Thermal correlation of the spin-½ Heisenberg antiferromagnet in a field on the two-leg ladder at T = 6

The infinite two-leg ladder has sites A and B in each cell (x). With a bare letter meaning cell 0, the bonds of type 1 are the translates of A–A(1) and B–B(1); those of type 2 are the translates of A–B. Each site has Pauli matrices σ = (X, Y, Z), and H is the sum of σᵢ·σⱼ over bonds of type 1, 2 σᵢ·σⱼ over bonds of type 2 and −2 Zᵢ over sites. Bound ⟨Z₁Z₂⟩, where spin 1 is on A and spin 2 is on B, in any equilibrium state at temperature T = 6 that has all of H's symmetries.

Bounds are rounded outwards (lower ones down, upper ones up), unless marked "about". Gaps come from the printed numbers.

In equilibrium no local operator a can lower the free energy, which gives the energy–entropy balance ⟨a†[H,a]⟩/T ≥ ⟨a†a⟩ ln(⟨a†a⟩/⟨aa†⟩). The right side is convex, and so at least its tangent (1 + t)⟨a†a⟩ − c⟨aa†⟩ whenever c ≥ eᵗ.

Number the nearby sites 3 = A(1), 4 = A(−1), 5 = B(1), 6 = B(−1). Then [H, X₁] = −2iZ₁Y₃ − 2iZ₁Y₄ + 2iY₁Z₃ + 2iY₁Z₄ − 4iZ₁Y₂ + 4iY₁Z₂ − 4iY₁ and [H, Z₁] = −2iY₁X₃ − 2iY₁X₄ + 2iX₁Y₃ + 2iX₁Y₄ − 4iY₁X₂ + 4iX₁Y₂, and so on. Symmetry, with complex conjugation, reduces the averages needed below to m₁ = ⟨Z₁Z₂⟩, m₂ = ⟨Z₁⟩, m₃ = ⟨X₁X₂⟩, m₄ = ⟨X₁X₃⟩, m₅ = ⟨Z₁Z₃⟩, m₆ = ⟨Z₁Z₂Z₃⟩, m₇ = ⟨Z₂Z₃⟩ and m₈ = ⟨X₂X₃⟩. Each inequality is scaled to whole numbers.

For a lower bound:
a = X₂ + iY₂ + Z₁X₂ + iZ₁Y₂ has ⟨a†a⟩ = 4 − 4m₁, ⟨aa†⟩ = 4 + 4m₁ + 8m₂ and ⟨a†[H,a]⟩ = 16m₂ − 32m₃ − 32m₄ − 16m₅ − 16m₆ + 16m₇, and with t = 3/2, c = 9/2 gives 6 + 21m₁ + 29m₂ − 4m₃ − 4m₄ − 2m₅ − 2m₆ + 2m₇ ≥ 0.
a = X₂ − iY₂ − Z₁X₂ + iZ₁Y₂ has ⟨a†a⟩ = 4 − 4m₁, ⟨aa†⟩ = 4 + 4m₁ − 8m₂ and ⟨a†[H,a]⟩ = 32 − 32m₁ − 16m₂ − 32m₃ − 32m₄ − 16m₅ + 16m₆ + 16m₇, and with t = 2, c = 15/2 gives 35 + 55m₁ − 94m₂ − 8m₃ − 8m₄ − 4m₅ + 4m₆ + 4m₇ ≥ 0.
The positive operator (1 − X₂X₃)(1 − Y₂Y₃) gives 1 − m₇ − 2m₈ ≥ 0.
The positive operator (1 + X₂X₃)(1 + X₁X₃) gives 1 + m₃ + m₄ + m₈ ≥ 0.
Added with weights 13, 4, 40, 81, these make 339 + 493m₁ + m₂ − 3m₃ − 3m₄ − 42m₅ − 10m₆ + 2m₇ + m₈ ≥ 0. As no m exceeds 1 in size, m₁ ≥ −401/493, about −0.813.

For an upper bound:
a = X₂ − X₁ + iY₁Z₂ − iZ₁Y₂ has ⟨a†a⟩ = 4 + 4m₁, ⟨aa†⟩ = 4 − 4m₁ − 8m₃ and ⟨a†[H,a]⟩ = −32 − 32m₁ + 32m₂ − 32m₄ − 16m₅ − 16m₇, and with t = 1/4, c = 9/7 gives −109 − 325m₁ + 112m₂ − 216m₃ − 112m₄ − 56m₅ − 56m₇ ≥ 0.
a = X₂ + X₁ − iY₁Z₂ − iZ₁Y₂ has ⟨a†a⟩ = 4 + 4m₁, ⟨aa†⟩ = 4 − 4m₁ + 8m₃ and ⟨a†[H,a]⟩ = 32m₂ − 32m₄ − 16m₅ − 16m₇, and with t = 3/2, c = 9/2 gives 6 − 21m₁ + 4m₂ + 27m₃ − 4m₄ − 2m₅ − 2m₇ ≥ 0.
The positive operator (1 + Z₂Z₃)(1 + Z₁Z₃) gives 1 + m₁ + m₅ + m₇ ≥ 0.
The positive operator (1 + X₁X₃)(1 + Y₁Y₃) gives 1 + 2m₄ − m₅ ≥ 0.
The positive operator (1 − Z₃)(1 − Z₁) gives 1 − 2m₂ + m₅ ≥ 0.
Added with weights 1, 8, 71, 71, 71, these make 152 − 422m₁ + 2m₂ − 2m₄ − m₅ − m₇ ≥ 0. As no m exceeds 1 in size, m₁ ≤ 79/211, about 0.374.

Imposing this for every a on k connected sites, at 12 equally spaced t up to ±1.375, with stationarity and positive density matrices on k + 1 sites, is a semidefinite program. Gaps are relative to the size of a 14-site cluster's uncertified −0.34.
k | shapes of k sites | unknown averages | m₁ ≥ | m₁ ≤ | gap | time
1 | 1 | 5 | −1.000 | 1.000 | 588% | 0.09 s
2 | 2 | 16 | −0.703 | 0.070 | 227% | 0.3 s
3 | 2 | 80 | −0.529 | −0.061 | 138% | 4 s

At k = 3, the range is [−1.000, 1.000] without the balance inequalities, [−0.936, −0.0009] with only the negative t, [−0.529, −0.047] with only the positive t, and [−0.542, −0.056] with four t up to ±1.125. Leaving out stationarity gives [−0.533, −0.060]. At other temperatures, with the t spaced to suit, it is [−0.098, −0.068] at T = 24, [−0.236, −0.094] at T = 12, [−0.806, −0.043] at T = 3 and [−0.940, −0.148] at T = 3/2.